Sums of squares for the transverse-field Ising comb

Each cell n ∈ ℤ has two spins ½, with Pauli matrices (Xₙ, Yₙ, Zₙ) and (X′ₙ, Y′ₙ, Z′ₙ), and

H = Σₙ [−XₙXₙ₊₁ − XₙX′ₙ − 1.5 (Zₙ + Z′ₙ)].

Bound the ground-state energy per cell, e, by writing H as a constant plus squares.

Bounds are rounded outwards (lower ones down, upper ones up). Gaps come from the printed numbers, unless stated otherwise.

Term by term, e ≥ −5. Anticommuting terms do better: (−X₁X₂ − 1.5Z₁)² = 3.25 and (−X₁X′₁ − 1.5Z′₁)² = 3.25, so e ≥ −√3.25 − √3.25 ≥ −3.606.

A square A†A has a nonnegative mean, and a Pauli string's lies in [−1, 1]. Write ≃ for equality once summed over translates.
A = 2 − 6Z₁ + 10iY₁X′₁ − 9Y₁Y′₁ has A†A = 221 − 24Z₁ − 180Z′₁ − 120X₁X′₁ − 36Y₁Y′₁.
B = 11 − 8Z₂ + 2Y₂Y′₂ − 4X₁X₂ − 4X₂X₃ has B†B = 221 − 176Z₂ + 44Y₂Y′₂ − 88X₁X₂ − 88X₂X₃ + 32X₁X₃ ≃ 221 − 176Z₁ + 44Y₁Y′₁ − 176X₁X₂ + 32X₁X₃.
C = 2 − iY′₁X₂ − 6X₁X₂ − 5iY₁X₂ + 2X₂X₃ has C†C = 70 − 60Z₁ + 10Y₁Y′₁ − 24X₁X₂ + 8X₂X₃ − 24X₁X₃ ≃ 70 − 60Z₁ + 10Y₁Y′₁ − 16X₁X₂ − 24X₁X₃.
The summand of H is then ≃ 0.00833 A†A + 0.00507 B†B + 0.0068 C†C − 3.4374 + 0.00024 Z₁ − 0.0006 Z′₁ − 0.0004 X₁X′₁ + 0.0088 Y₁Y′₁ + 0.00112 X₁X₂ + 0.00096 X₁X₃, so e ≥ −3.44952, after subtracting the sizes of the leftover strings.

Matrix-product states of bond dimension χ give e ≤ −3.355 (χ = 2) and −3.357 (χ = 4 to 32). From its unrounded means, the best has ⟨A†A⟩ = 0.74, ⟨B†B⟩ = 5.3 and ⟨C†C⟩ = 7.26. With their weights these contribute 0.006 + 0.027 + 0.049 = 0.082 to its excess of about 0.093 over −3.44952, and the leftover strings the rest. The best product state found has −3.241, which puts the correlation energy at about 0.116. Gaps to −3.357 below are fractions of that.

A semidefinite program finds the best squares built from all strings, of limited length, in a window of sites (ordered 1, 1′, 2, …), with leftover terms of H bounded by their size:

most factors | most sites spanned | window | strings | e ≥ | gap | time
1 | 1 | 4 | 13 | −3.517 | 138% | 0.02 s
1 | 1 | 12 | 37 | −3.408 | 44% | 0.03 s
2 | 2 | 4 | 40 | −3.493 | 117% | 0.03 s
2 | 2 | 10 | 112 | −3.386 | 25% | 0.2 s
2 | 3 | 6 | 100 | −3.407 | 43% | 0.2 s
3 | 3 | 4 | 112 | −3.493 | 117% | 0.09 s
3 | 3 | 6 | 208 | −3.407 | 43% | 0.9 s
2 | 3 | 10 | 184 | −3.372 | 13% | 1 s
3 | 4 | 6 | 397 | −3.407 | 43% | 4 s

So −3.372 ≤ e ≤ −3.357. The lower bound comes from the row (2, 3, 10), by a separate certificate that is not printed. The row (2, 2, 10) falls from −3.386 to −3.391 when the squares may not use Xₙ anywhere and −3.387 without Yₙ. Dropping ZₙX′ₙ, XₙZ′ₙ, ZₙY′ₙ, YₙZ′ₙ, XₙX′ₙ or X′ₙ alone widens its unrounded gap by under 2%. Other strings, which it uses no more than these, were not tested.

uncertified mean | best row's optimum | trial state
XₙXₙ₊₁ | 0.470 | 0.413
XₙX′ₙ | 0.377 | 0.363
Zₙ | 0.764 | 0.794
Z′ₙ | 0.919 | 0.927
YₙY′ₙ | −0.242 | −0.254
XₙXₙ₊₂ | 0.367 | 0.247